An exciton in a spherical nanocrystal with an ionized donor

An electron (1) and a hole (2) have the mass ratio m₂/m₁ = 1. In excitonic units, without image forces, H = −0.25∇₁² − 0.25∇₂² − 2/r₁ + 2/r₂ − 1/r₁₂, in the continuum ball r < 1, with ψ = 0 at its wall. Enclose E, the lowest L = 0 level.

Bounds are rounded outwards (lower ones, floors and orbital energies down, and upper ones and Ritz values up). Gaps and differences come from the printed numbers.

With T₁ and T₂ the kinetic terms, 0.2T₁ + 0.2T₂ − 1/r₁₂ is hydrogen-like with 1/μ = 0.2, so it's at least −μ/2 ≥ −2.50. The rest, with 0.8T₁ and 0.8T₂, has independent particles. Their orbitals, bounded by local energies and named as in hydrogen, put floors under the first levels. The last column is an estimate from above, from the largest basis below.
level | orbitals | their energies | floor | Ritz value
1 | 1s 1s | −4.97, 6.15 | −1.32 | 0.98
2 | 2s 1s | 1.41, 6.15 | 5.06 | 7.54
3 | 2p 2p | 0.07, 7.57 | 5.14 | 8.66
4 | 1s 2s | −4.97, 13.57 | 6.10 | 9.60
5 | 3d 3d | 3.29, 9.84 | 10.63 | 14.55
Given a floor ρ under level 2, Temple's inequality is E ≥ ⟨H⟩ − variance/(ρ − ⟨H⟩) for ⟨H⟩ < ρ. Lehmann's method optimizes it, and can use any later floor that exceeds the previous level's Ritz value, as at levels 2 and 5.

Let x₁, x₂ and x₁₂ be the distances in units of the radius. Trial functions are (1 − x₁)(1 − x₂) times a polynomial Q in them.
Q = 1 has, in the unit ball, ⟨−½∇₁²⟩ = 5, ⟨−½∇₂²⟩ = 5, ⟨1/x₁⟩ = 5/2, ⟨1/x₂⟩ = 5/2 and ⟨1/x₁₂⟩ = 25/14. In H these count 0.5, 0.5, −2, 2 and −1 times. So ⟨H⟩ ≈ 2.500 + 2.500 − 5.000 + 5.000 − 1.786, and E ≤ 3.22. With variance 34.25, Temple subtracts 34.25/1.846: E ≥ −15.4, which is weaker than level 1's floor.
Q = −3 + 3x₁ − 2x₂ + x₁₂ has ⟨−½∇₁²⟩ = 74415/10594, ⟨−½∇₂²⟩ = 28215/5297, ⟨1/x₁⟩ = 18203/5297, ⟨1/x₂⟩ = 11633/5297 and ⟨1/x₁₂⟩ = 10936/5297. So ⟨H⟩ ≈ 3.5121 + 2.6633 − 6.8729 + 4.3923 − 2.0646, and E ≤ 1.64. With variance 20.29, Temple subtracts 20.29/3.430: E ≥ −4.29, which is weaker than level 1's floor.
Q = −6 + 16x₁ − 13x₂ + 2x₁₂ − 12x₁² + 7x₁x₂ + 4x₂² + 2x₂x₁₂ − x₁₂² has ⟨−½∇₁²⟩ ≈ 8.79404, ⟨−½∇₂²⟩ ≈ 5.44758, ⟨1/x₁⟩ ≈ 4.07204, ⟨1/x₂⟩ = 142105/68734 and ⟨1/x₁₂⟩ = 279999/137468. So ⟨H⟩ ≈ 4.397 + 2.724 − 8.144 + 4.135 − 2.037, and E ≤ 1.08. With variance 6.358, Temple subtracts 6.358/3.985: E ≥ −0.53.

All Q up to a given degree, with gaps relative to ⟨1/r₁₂⟩ ≈ 2.03:
degree | functions | level whose floor is used | Lehmann lower | Ritz upper | relative gap | seconds, given the integrals
0 | 1 | 2 | −16 | 3.3 | 9.5 | 0.008
1 | 4 | 2 | −2.9 | 1.60 | 2.2 | 0.007
2 | 10 | 2 | −0.3 | 1.08 | 0.68 | 0.007
3 | 20 | 2 | 0.77 | 0.982 | 0.10 | 0.01
4 | 35 | 5 | 0.9635 | 0.97118 | 0.0038 | 0.01
5 | 56 | 5 | 0.96993 | 0.970487 | 2.7e-4 | 0.01
7 | 120 | 5 | 0.9704425 | 0.9704517 | 4.5e-6 | 0.02
9 | 220 | 5 | 0.9704500 | 0.9704515 | 7.4e-7 | 0.06
The first of these printed bounds to beat the floor −1.32 is at degree 2.

At degree 5, keeping only some powers of x₁₂, with the best Ritz value standing for E:
powers | functions | Lehmann | Ritz | E − Lehmann | Ritz − E
0 only | 21 | 0.75 | 1.040 | 0.22 | 0.070
0, 2, 4 | 34 | 0.86 | 0.984 | 0.11 | 0.014
0, 1 | 36 | 0.947 | 0.9753 | 0.023 | 0.0048

The best function's kinetic energies are 4.848 and 2.734, and the central charge contributes −8.657 and 4.079 (uncertified). As the radius varies:
radius | lower | upper
0.6 | 8.7178 | 8.7179
0.8 | 3.3886 | 3.3887
1 | 0.9704 | 0.9705
1.2 | −0.3369 | −0.3368
So E changes sign between 1 and 1.2.